Is Seidl's plan optimal for three electrons with a softened Coulomb repulsion?

On a continuous line, the unit cells from x = 0 to 8 have constant densities ρ = A 0.55, B 0.8, C 0.55, D 0.35, E 0.25, F 0.2, G 0.15, H 0.15. Pairs at distance d repel with w = 1/√(d² + 6.25). V is the least mean repulsion of any plan, a joint distribution of the 3 positions with density ρ.

Bounds on V are rounded outwards (lower ones down, upper ones up), and percentages come from the printed numbers. Numbers after “at least” are rounded down, and those after “within” up, as is the constant κ.

With ∫xρ = 8.4 and ∫x²ρ = 35.80, the mean d² of a pair is at most (35.80 − 70.56/3) ≈ 12.3, which would need a fixed centre of mass. As w is falling and convex in d², V ≥ 0.696.

The running totals of ρ are 0.55, 1.35, 1.9, 2.25, 2.5, 2.7, 2.85, 3. Seidl's plan puts particles where they reach t, t + 1 and t + 2, for t uniform in (0, 1), moving linearly through
t | positions | repulsion, at the unrounded positions
0 | 0, 1.56, 3.29 | 0.911
0.25 | 0.45, 1.88, 4 | 0.883
0.35 | 0.64, 2, 4.4 | 0.861
0.5 | 0.91, 2.27, 5 | 0.830
0.55 | 1, 2.36, 5.25 | 0.816
0.7 | 1.19, 2.64, 6 | 0.769
0.85 | 1.38, 2.91, 7 | 0.712
0.9 | 1.44, 3, 7.33 | 0.695
1 | 1.56, 3.29, 8 | 0.662
Integrating over t gives V ≤ 0.8120685. The plan would be optimal if w were convex in d, but w is concave below d ≈ 1.77. The tangent at d = 3.19 stays under w down to 0, and using it on that stretch makes w convex and gives V ≥ 0.7929388. The two differ because neighbours come within 1.37.

A plan on cell centres becomes a continuous one, with the same distances, when all particles slide together across their cells. This one gives V ≤ 0.8208:
probability | cells | d | repulsion, rounded
0.15 | ACD | 2, 3, 1 | 0.3123 + 0.2561 + 0.3714 = 0.9398
0.1 | ACF | 2, 5, 3 | 0.3123 + 0.1789 + 0.2561 = 0.7473
0.15 | ACG | 2, 6, 4 | 0.3123 + 0.1538 + 0.2120 = 0.6781
0.05 | ACH | 2, 7, 5 | 0.3123 + 0.1345 + 0.1789 = 0.6257
0.1 | ADD | 3, 3, 0 | 0.2561 + 0.2561 + 0.4000 = 0.9122
0.25 | BBE | 0, 3, 3 | 0.4000 + 0.2561 + 0.2561 = 0.9122
0.1 | BBF | 0, 4, 4 | 0.4000 + 0.2120 + 0.2120 = 0.8240
0.1 | BCH | 1, 6, 5 | 0.3714 + 0.1538 + 0.1789 = 0.7041

For a lower bound, take any plan and round each coordinate up or down at random, independently and without bias, to a mesh of spacing h. That adds a variance of h²/6 on average, so if w″ ≤ κ the repulsion rises by at most κh²/6 for each pair, or κh²/2 in all. Here w″ peaks at d² = 9.375, and κ = 0.013 suffices. Whatever the plan, each cell's weight goes equally to its ends, giving node occupations m. So for any potential u on the nodes, the rounded plan costs at least the mesh bound, Σmu + min(repulsion − Σu), minimized over all their configurations. For h = 1, with an optimal u rounded:
x = 0, 1, 2, 3, 4, 5, 6, 7, 8: m = 0.275, 0.675, 0.675, 0.45, 0.3, 0.225, 0.175, 0.15, 0.075; u = 0.2396, 0.3427, 0.4045, 0.3895, 0.2991, 0.1987, 0.1215, 0.0524, 0
Rounded down, Σmu is 0.90908 and the minimum is −0.10651, with particles at 0, 2 and 4.

Finer meshes, with upper bounds from sliding plans across cells of side h (the best of which stands for V in gap/V), give
h | nodes | mesh bound | κh²/2, rounded up | V ≥ | V ≤ | gap/V | time
1 | 9 | 0.8025 | 0.0065 | 0.7960 | 0.8208 | 3.1% | <0.01 s
1/2 | 17 | 0.8087 | 0.0017 | 0.8070 | 0.8126 | 0.69% | <0.01 s
1/4 | 33 | 0.80995 | 0.00041 | 0.80954 | 0.81089 | 0.17% | 0.01 s
1/8 | 65 | 0.81024 | 0.00011 | 0.81013 | 0.81047 | 0.042% | 0.04 s
1/16 | 129 | 0.810313 | 0.000026 | 0.810287 | 0.810361 | 0.0091% | 0.2 s
1/32 | 257 | 0.8103275 | 0.0000064 | 0.8103211 | 0.8103416 | 0.0025% | 2 s

In the finest mesh plan, particles can coincide, and the centre of mass has variance 0.45, against 0.59 in Seidl's. A particle's mean distance to its nearest neighbour, by its cell, is (uncertified)
cell | A | B | C | D | E | F | G | H
Seidl's plan | 1.43 | 1.49 | 1.43 | 1.84 | 2.44 | 3.05 | 3.73 | 4.42
mesh plan | 1.75 | 0.98 | 1.61 | 1.39 | 2.61 | 3.35 | 3.78 | 4.50

The best of these bounds are 0.8103211 ≤ V ≤ 0.8103416, so Seidl's plan is too high by at least 0.21%. Changing the range in w = 1/√(d² + s), and taking the better of the mesh h = 1/16 and the bounds from Seidl's plan:
s | V ≥ | V ≤ | Seidl's plan | which is
1 | 1.1413 | 1.1414 | 1.1414 | optimal, as the tangent at d = 1.28 leaves w unchanged at all its distances
2.25 | 1.01882 | 1.01896 | 1.01896 | within 0.014%, but not proved optimal
16 | 0.60185 | 0.60189 | 0.60663 | too high by at least 0.78%
56.25 | 0.36732 | 0.36733 | 0.36967 | too high by at least 0.63%